Rabi-coupled bosons on the kagome bilayer at filling 1/2

Each site of the infinite kagome bilayer (one layer directly above the other) holds any number of bosons a and b, with n = n_a + n_b. A site has 4 in-plane bonds and 1 interlayer bond.
H = −Σ_in-plane K_ij − ¼ Σ_interlayer K_ij + Σ u_i, with K_ij = a_i†a_j + b_i†b_j + h.c. and u = (3/2)n_a(n_a − 1) + (3/2)n_b(n_b − 1) + 6n_a n_b − 2(a†b + b†a).
Bound e, the lowest energy per site at mean density ⟨n⟩ = 1/2.

Bounds and percentage ranges are rounded outwards (lower ends down, upper ends up). Gaps and other percentages come from the printed numbers.

Anderson's bound writes H as a sum of overlapping cluster Hamiltonians h, each at least its lowest level. A chemical potential handles the density: replacing u by v = u + 4.4n shifts e by 2.2. Each h conserves N = Σ n, so small N can be diagonalized (levels at or near the minimum are rounded down, to certified floors). For the tail of large N, h is bounded by a sum of one-site floors, since ±K_ij ≤ n_i + n_j, and minimizing over the composition, with a†b + b†a ≤ n, gives u ≥ (3/2)n² − (7/2)n.
An in-plane bond has h = −K₁₂ + (4/17)(v₁ + v₂). On |b, b⟩, |a, b⟩, |a, a⟩, |b², 0⟩, |ab, 0⟩, |a², 0⟩ (symmetrized) it is [176/85, −(8/17)√2, 0, −2, 0, 0; −(8/17)√2, 176/85, −(8/17)√2, 0, −2, 0; 0, −(8/17)√2, 176/85, 0, 0, −2; −2, 0, 0, 236/85, −(8/17)√2, 0; 0, −2, 0, −(8/17)√2, 296/85, −(8/17)√2; 0, 0, −2, 0, −(8/17)√2, 236/85]. For N = 0…3 the lowest levels are 0, −0.4353, −0.424, 0.068. For whole n the floor is (6/17)n² − (67/85)n ≥ 0.3n − 13/17 on each end, so h ≥ 0.3N − 26/17, which is at least −0.3295 from N = 4 on.
An interlayer bond has 1/4 times the h of an in-plane bond.
So e ≥ −2.2 + 2 × (−0.4353) + 1/2 × (−0.1089) ≥ −3.126.

For the star of bonds around a site, let h be 0.57u + 2.61n at the centre, plus the mean of 0.42u + 2.33n − 2K over its 4 in-plane neighbours, plus 0.01u + 0.13n − 0.125K for its interlayer neighbour. For N = 0…5 the lowest levels are 0, −0.231, −0.3226, −0.3224, −0.27, −0.179, and none is below −0.054 from there to N = 13. For whole n the floor is 0.855n² − 1.51n ≥ 0.2n − 0.855 on the centre, 0.1575n² − 0.285n ≥ 0.2n − 0.34 on each of 4 tips and 0.015n² − 0.03n ≥ 0.2n − 0.88 on one tip, so h ≥ 0.2N − 3.095, which is at least −0.295 from N = 14 on. The stars add up to H with u replaced by u + 5.07n, so e ≥ −2.535 − 0.3226 ≥ −2.858.

Trial states bound e from above. The best Gutzwiller product of one-site states that was found has probabilities P(0), P(1), … ≈ 0.560, 0.383, 0.054, 0.003, <0.001, … with |⟨a⟩| = 0.49 and |⟨b⟩| = 0.49. From its unrounded amplitudes, on-site energy −0.7286 and hopping −2.013 give e ≤ −2.741. Products of clusters of 2 sites, holding 1/4 of the in-plane bonds, give −2.746. Those of 3 sites, holding 1/2 of the in-plane bonds, give −2.753.

In the table, a cluster's bonds first have equal weights within a class, each with its share of its ends. Then each u, n and bond gets its own weight. The chemical potential is optimized for every entry. Sectors up to the listed N (lower for a row's smaller clusters) are certified one by one, on symmetric states, which hold the lowest level by Perron–Frobenius. An asterisk means that the tail's floor is reached, so a higher N could do better. Gaps from the reweighted bounds to −2.753 are relative to T = 2.01, the size of the hopping energy in the cluster product.
clusters | sites | N ≤ | states in the largest sector | e ≥ (equal) | e ≥ (reweighted) | gap | seconds
bonds | 2, 2 | 18 | 670 | −3.126 | −3.126 | 19% | 0.7
pairs of adjacent bonds of one class + interlayer bonds | 3, 2 | 7 | 416 | −2.949 | −2.940 | 9.3% | 0.3
triangles + interlayer bonds | 3, 2 | 7 | 152 | −2.943 | −2.935 | 9.1% | 0.2
4-rings | 4 | 8 | 1635 | −3.031 | −3.031 | 14% | 0.2
stars | 6 | 12 | 90677 | −2.859 | −2.858* | 5.2% | 38

For the stars, leaving the weights of n or of u unoptimized gives −2.858 or −2.859. With all weights free, also making equivalent sites agree on every P(n) up to n = 4 adds nothing visible. Thus −2.858 ≤ e ≤ −2.753, and the Gutzwiller bound is too high by 0.59% to 5.9% of T.

With the hopping scaled by s, using reweighted triangles + interlayer bonds:
s | e ≥ | Gutzwiller e ≤
1/4 | −1.424 | −1.332
1/2 | −1.909 | −1.766
3/4 | −2.417 | −2.244
5/4 | −3.457 | −3.248
3/2 | −3.981 | −3.762
2 | −5.035 | −4.799
As e is concave in s, the true hopping energy at s = 1 is at least (−5.035 + 2.753)/1 = −2.282 and at most (−2.753 + 1.424)/0.75 = −1.772.